Frustrating spins 1/2 on a polyhedron of 9 triangles and 3 pentagons

All 11 sites have spin s = 1/2. H = Σ J Sᵢ·Sⱼ over 21 bonds:
J = 1 on 1–2, 1–6, 1–7, 2–3, 2–11, 3–4, 3–5, 4–8, 5–8, 6–8, 7–8, 8–9, 8–10, 9–11, 10–11
J = x on 4–5, 4–10, 5–6, 6–7, 7–9, 9–10
As x rises from 0, bound the first point x* at which the ground state's total spin changes.

Bounds are rounded outwards (lower ones down, upper ones up), and the intercepts and slopes of the states' lines are rounded up. Percentages come from the printed bounds.

Write H = A + xB. For x ≤ 0, Lieb–Mattis applies to the sublattices {1,3,8,11} and {2,4,5,6,7,9,10}, of spins 4×1/2 = 2 and 7×1/2 = 7/2, so S = 3/2. Let E be the lowest energy with S = 3/2, and F that of the other 5 sectors. Certified diagonalization (<0.1 s) gives, at x = 0:
S | multiplets | energy ≥ | slope ⟨B⟩ ≤
1/2 | 132 | −4.724 | 0.610
3/2 | 165 | −5.494 | 1.354
5/2 | 110 | −4.086 | 1.455
7/2 | 44 | −2.379 | 1.497
9/2 | 10 | 0.113 | 1.501
The one sector left out has energy ≥ 3.749.

Split B into solvable pieces, with S(…) summing spins:
  0.5 S₄·S(5,10) ≥ −0.5×(1/2)×(1 + 1) = −0.5; likewise S₅·S(4,6), S₆·S(5,7), S₇·S(6,9), S₉·S(7,10) and S₁₀·S(4,9)
Pairs in several pieces get their full J: 2×0.5 = 1 on 4–5, 4–10 (and pairs equivalent by symmetry). So B ≥ −6×0.5 = −3. By Weyl, F ≥ −4.724 − 3x while E's state at x = 0 gives E ≤ −5.493 + 1.354x, so x* ≥ 0.769/4.354 ≥ 0.176.

E and F are concave, so they lie above their chords and below their states' lines ⟨A⟩ + x⟨B⟩. The spin holds while one of E's lines is under F's chords, and has changed once one of F's lines is under E's chords. A coarse scan first finds the spin changed at x = 1, so start there.
x = 1: E ≥ −4.352 with line −2.65 − 1.7x, and F ≥ −5.132 (S = 1/2) with line −3.093 − 2.037x.
  −5.493 + 1.354x minus F's chord is −0.769 at 0 and 0.993 at 1, so x* ≥ 1×0.769/1.762 ≥ 0.43.
  −3.093 − 2.037x minus E's chord is 2.401 at 0 and −0.778 at 1, so x* ≤ 1×2.401/3.179 ≤ 0.76.
x = 0.6: E ≥ −4.706 with line −5.459 + 1.258x, and F ≥ −4.699 (S = 1/2) with line −4.358 − 0.567x.
  [0, 0.6] is safe: at worst, at 0.6, −4.704 < −4.699.
  −5.459 + 1.258x minus F's chord is −0.0052 at 0.6 and 0.931 at 1, so x* ≥ 0.6 + 0.4×0.0052/0.9362 ≥ 0.6022.
  −4.358 − 0.567x minus E's chord is 0.0078 at 0.6 and −0.573 at 1, so x* ≤ 0.6 + 0.4×0.0078/0.5808 ≤ 0.6054.
x = 0.607: E ≥ −4.6966 with line −5.4585 + 1.2554x, and F ≥ −4.7029 (S = 1/2) with line −4.358 − 0.568x.
  −5.4585 + 1.2554x minus F's chord is −0.00626 at 0.6 and 0.0064278 at 0.607, so x* ≥ 0.6 + 0.007×0.00626/0.0126878 ≥ 0.6034.
  −4.358 − 0.568x minus E's chord is 0.0072 at 0.6 and −0.006176 at 0.607, so x* ≤ 0.6 + 0.007×0.0072/0.013376 ≤ 0.6038.

So 0.6034 ≤ x* ≤ 0.6038. The width is 0.066% of the lower end, and Weyl's bound reached 29% of that end. To first order in x, S = 1/2 would cross at (−4.724 + 5.494)/(1.354 − 0.61) ≈ 1.03. Classical spins start to cant near 0.500. Further diagonalization finds a ground state with S = 1/2 at x = 0.605, 1, 1.5, 2, 3, 5 and 10.